Effective mass along ∇x from the ground state's density, in a centred rectangular lattice with plane group cm

In the infinite continuum, H = −∇² + (∇²√ρ)/√ρ has ground state √ρ, where

ρ = 1 − 0.4 C₁ − 0.4 C₂ − 0.3 C₃
C₁ = cos x cos y
C₂ = cos x sin y
C₃ = cos 2y

The coordinates are the phases of the reciprocal basis vectors, in which ∇² = ∂x² + 0.5∂y². For small k along ∇x the lowest band is φ|k|². Bound φ = m/m*, which is also a mean-field condensate's superfluid fraction at this density.

Bounds are rounded outwards (lower ones down, upper ones up). Percentages come from the printed numbers.

For periodic u, the state √ρ exp(iκ(x + u)) has energy κ²J, where J = ⟨ρ|∇(x + u)|²⟩ is a mean over the cell. The best u is exact to order κ², so φ = min J. Subdividing the cell proves 0.25 ≤ ρ ≤ 1.75, so φ ≥ 0.25. By Cauchy–Schwarz, any conserved current also gives a lower bound. A uniform one gives φ ≥ 1/⟨1/ρ⟩ ≥ 0.83, and straight streamlines (Leggett) the mean of each line's harmonic mean, φ ≥ 0.90. At fixed x, ρ averages to 1, so no u(x) improves on φ ≤ 1.

Any u has a residual r = ∇·ρ∇(x + u), and correcting it would lower J by exactly ⟨r (−∇·ρ∇)⁻¹ r⟩. Replacing ρ there by its extremes puts the minimum between J − R/0.25 and J − R/1.75, where R = ⟨r (−∇²)⁻¹ r⟩. These seven waves are needed, with −∇²f = tf:

wave | t | mean square
f₁ = sin x sin y | 1.5 | 1/4
f₂ = sin x cos y | 1.5 | 1/4
f₃ = sin 2x | 4 | 1/2
f₄ = sin x sin 3y | 5.5 | 1/4
f₅ = sin x cos 3y | 5.5 | 1/4
f₆ = sin 2x sin 2y | 6 | 1/4
f₇ = sin 2x cos 2y | 6 | 1/4

∇x·∇C₁ = −f₂, ∇x·∇C₂ = −f₁ and ∇x·∇C₃ = 0. So u = 0 has r = 0.4 f₁ + 0.4 f₂ and R = 0.4²×(1/4)/1.5 + 0.4²×(1/4)/1.5 ≈ 0.05333, giving 0.786 ≤ φ ≤ 0.970, which gains nothing from below. Next vary u in f₁ and f₂.

−∇·(C₁∇f₁) = (3/4) f₆
−∇·(C₂∇f₁) = (1/2) f₃ − (3/4) f₇
−∇·(C₃∇f₁) = −(1/4) f₁ + (5/4) f₄
−∇·(C₁∇f₂) = (1/2) f₃ + (3/4) f₇
−∇·(C₂∇f₂) = (3/4) f₆
−∇·(C₃∇f₂) = (1/4) f₂ + (5/4) f₅

With coefficients c₁ and c₂, J = 1 − 0.2 c₁ − 0.2 c₂ + 0.39375 c₁² + 0.35625 c₂². Near its minimum, u = 0.25 f₁ + 0.28 f₂ has J ≈ 0.9465 and
r = 0.00625 f₁ + 0.001 f₂ + 0.106 f₃ + 0.09375 f₄ + 0.105 f₅ + 0.159 f₆ + 0.009 f₇.
Then R ≈ 0.00337 (its largest parts being 42% from f₃, 31% from f₆ and 15% from f₅), so 0.933 ≤ φ ≤ 0.945. The best u has the symmetry of ∇x·∇ρ, and all such waves up to a cutoff give:

symmetrized waves in u | J ≤ | φ ≥ | φ ≤ | width/(1 − φ) | time
2 with t ≤ 1.5 | 0.947 | 0.932 | 0.945 | 23% | 46 ms
5 with t ≤ 5.5 | 0.9441 | 0.9384 | 0.9433 | 8.5% | 1 ms
11 with t ≤ 12 | 0.94241 | 0.94198 | 0.94235 | 0.64% | 0.8 ms
28 with t ≤ 25.5 | 0.942263 | 0.942250 | 0.942261 | 0.019% | 10 ms
63 with t ≤ 61.5 | 0.94225832 | 0.94225816 | 0.94225830 | 0.00024% | 2 ms

So 1.06128011 ≤ m*/m ≤ 1.06128028. Second order in ρ − 1 gives 1 − 0.05333, which is provably too high, by about 7.6% of 1 − φ. Along ∇y, φ lies in [0.9209, 0.9210], so that direction is heavier.

Changing the modulation gives:

ρ | second order | certified φ
1 − 0.2 C₁ − 0.2 C₂ − 0.15 C₃ | 0.9867 | [0.9864, 0.9865]
1 − 0.4 C₂ − 0.3 C₃ | 0.9733 | [0.9736, 0.9737]
1 − 0.4 C₁ − 0.3 C₃ | 0.9733 | [0.9702, 0.9703]
1 − 0.4 C₁ − 0.4 C₂ | 0.9467 | [0.9438, 0.9439]